Certifying the spin gap of a seven-site cluster with 10 bonds in the Hubbard model

The seven sites have one orbital each, and the 10 bonds are 1–2–3–4–5, 1–3, 1–4, 1–5, 1–6, 1–7 and 3–6. The Hamiltonian is H = −t Σ hᵢⱼ + Σ εᵢnᵢ + U Σ nᵢ↑nᵢ↓, where hᵢⱼ = Σσ (c†ᵢσ cⱼσ + h.c.) hops along a bond. Here t = −1 and U = 4, so energies are in units of |t|. The site energy εᵢ is 3 on site 4, and 0 elsewhere.

For seven electrons in this finite lattice model, E(S) is the lowest energy with total spin S. Which spin lies lowest, and by how much?

Bounds are rounded outwards (lower ones down, upper ones up, after a tiny safety margin that can shift even round values). Gaps and percentages come from the rounded numbers.

The one-electron levels are −2.034, −1.470, −0.175, 0, 0.476, 1.836 and 4.367, so seven free electrons leave an open shell, with one in the orbital at 0. Site by site, the frontier orbital is (0, 0.71, 0, 0, 0, −0.71, 0) at 0.

S | multiplets | free electrons | E(S) ≤ (numerical eigenvector)
1/2 | 784 | −7.36 | −1.816
3/2 | 392 | −6.71 | −1.552
5/2 | 48 | −3.40 | −0.309
7/2 | 1 | 3.00 | 3.001

The trial states suggest Δ = E(3/2) − E(1/2) ≈ 0.264, but a positive lower bound on Δ needs a lower bound on E(3/2) above −1.816. We minimize ⟨H⟩ over moments for which ⟨A†B⟩ is a positive semidefinite matrix, and verify the dual solution in interval arithmetic. The sector enters as ⟨A†Z⟩ = 0 for Z = Σnᵢ − 7 and the total Sᶻ − S and S⁺, which annihilate a multiplet's top state. Moments are averaged over the symmetry (2↔6). Rung 0 draws A and B from 1, cᵢσ, nᵢ, nᵢ↑nᵢ↓, cᵢ↑cᵢ↓ and the spins Sᵢ, and each later rung adds a family, all together with adjoints, spin-rotated images and i ↔ j.

rung | added | moments | seconds | E(1/2) ≥ | E(3/2) ≥ | Δ ≥ | Δ ≤
0 | – | 223 and 223 | 0.2 | −5.761 | −4.850 | −3.034 | 4.209
1 | nᵢ↓cᵢ↑ on the 7 sites | 317 and 317 | 0.2 | −2.689 | −2.170 | −0.354 | 1.137
2 | Sᶻᵢcⱼ↑ + S⁻ᵢcⱼ↓ on the 10 bonds | 817 and 817 | 1.5 | −2.095 | −1.757 | 0.059 | 0.543
3 | Sᶻᵢcₖ↑ + S⁻ᵢcₖ↓ on the 11 pairs i, k two bonds apart | 1687 and 1687 | 7.3 | −1.968 | −1.685 | 0.131 | 0.416
4 | nᵢcⱼ↑ on the 10 bonds | 2533 and 2533 | 18 | −1.940 | −1.637 | 0.179 | 0.388
5 | c†ⱼ↓cᵢ↑cᵢ↓ on the 10 bonds | 3559 and 3559 | 39 | −1.891 | −1.595 | 0.221 | 0.339
6 | c†ᵢσ cⱼσ′ and cᵢσ cⱼσ′ on the 10 bonds | 3776 and 3776 | 47 | −1.885 | −1.591 | 0.225 | 0.333

Rung 2 is the first to prove Δ > 0, and the last bracket is 41% as wide as the expected gap. For the other spins, rung 1 without the condition on S⁺ gives E(S) ≥ −0.528 for all S ≥ 5/2. So the ground state is a doublet, and these bounds put every other spin at least 0.225 higher. Here the sectors are small enough for verified Cholesky factorizations of H − E. With the numerical eigenvectors they give −1.8167 ≤ E(1/2) ≤ −1.8166 and −1.5528 ≤ E(3/2) ≤ −1.5527, so 0.2638 ≤ Δ ≤ 0.2640. The differences of each rung's two lower bounds, 0.519, 0.338, 0.283, 0.303, 0.296 and 0.294 from rung 1 on, are only estimates. At rung 3, a rotation-invariant mixture with only ⟨S²⟩ ≥ 15/4 has 755 moments and gives E(3/2) ≥ −1.806, a loss of 0.121. Keeping Sᶻ = 3/2 but dropping the condition on S⁺ gives −1.686, a loss of 0.001.

Some uncertified moments at rung 6, beside the symmetry-averaged trial states', are:

moment | S = 1/2, optimum | S = 1/2, trial | S = 3/2, optimum | S = 3/2, trial
⟨Sᶻ₁⟩ | −0.049 | −0.054 | 0.001 | −0.002
⟨Sᶻ₂⟩ | 0.261 | 0.270 | 0.298 | 0.295
⟨Sᶻ₃⟩ | −0.058 | −0.068 | 0.101 | 0.096
⟨Sᶻ₄⟩ | −0.026 | −0.027 | 0.041 | 0.031
⟨Sᶻ₅⟩ | −0.050 | −0.063 | 0.317 | 0.334
⟨Sᶻ₇⟩ | 0.162 | 0.173 | 0.444 | 0.450
⟨h₁₂⟩ | −0.639 | −0.628 | −0.722 | −0.732
⟨h₁₃⟩ | −0.577 | −0.590 | −0.861 | −0.902
⟨h₁₄⟩ | −0.222 | −0.189 | −0.414 | −0.405
⟨h₁₅⟩ | −0.790 | −0.784 | −0.698 | −0.685
⟨h₁₇⟩ | −0.968 | −0.975 | −0.596 | −0.583
⟨h₂₃⟩ | −0.843 | −0.861 | −0.734 | −0.745
⟨h₃₄⟩ | −0.703 | −0.681 | −0.555 | −0.535
⟨h₄₅⟩ | −1.012 | −1.050 | −0.746 | −0.734
electrons per orbital at −1.470 | 1.842 | 1.851 | 1.839 | 1.854
electrons per orbital at −0.175 | 1.480 | 1.499 | 1.023 | 1.018
electrons per orbital at 0.000 | 1.002 | 1.000 | 1.001 | 1.000
electrons per orbital at 0.476 | 0.466 | 0.464 | 0.967 | 0.987
electrons per orbital at 1.836 | 0.251 | 0.233 | 0.221 | 0.192

For other values of U the first rungs give these lower bounds on Δ.

U | E(1/2) ≤ | E(3/2) ≤ | difference | rung 1 | rung 2 | rung 3 | rung 4
−8 | −27.904 | −20.932 | 6.972 | 6.502 | 6.740 | 6.803 | 6.903
−2 | −11.657 | −9.927 | 1.730 | 1.657 | 1.692 | 1.705 | 1.721
1 | −5.641 | −5.242 | 0.399 | 0.367 | 0.386 | 0.391 | 0.395
2 | −4.172 | −3.887 | 0.285 | 0.141 | 0.238 | 0.257 | 0.272
8 | 0.444 | 0.652 | 0.208 | −0.703 | −0.010 | 0.070 | 0.100
16 | 1.682 | 1.758 | 0.076 | −0.500 | 0.013 | 0.045 | 0.052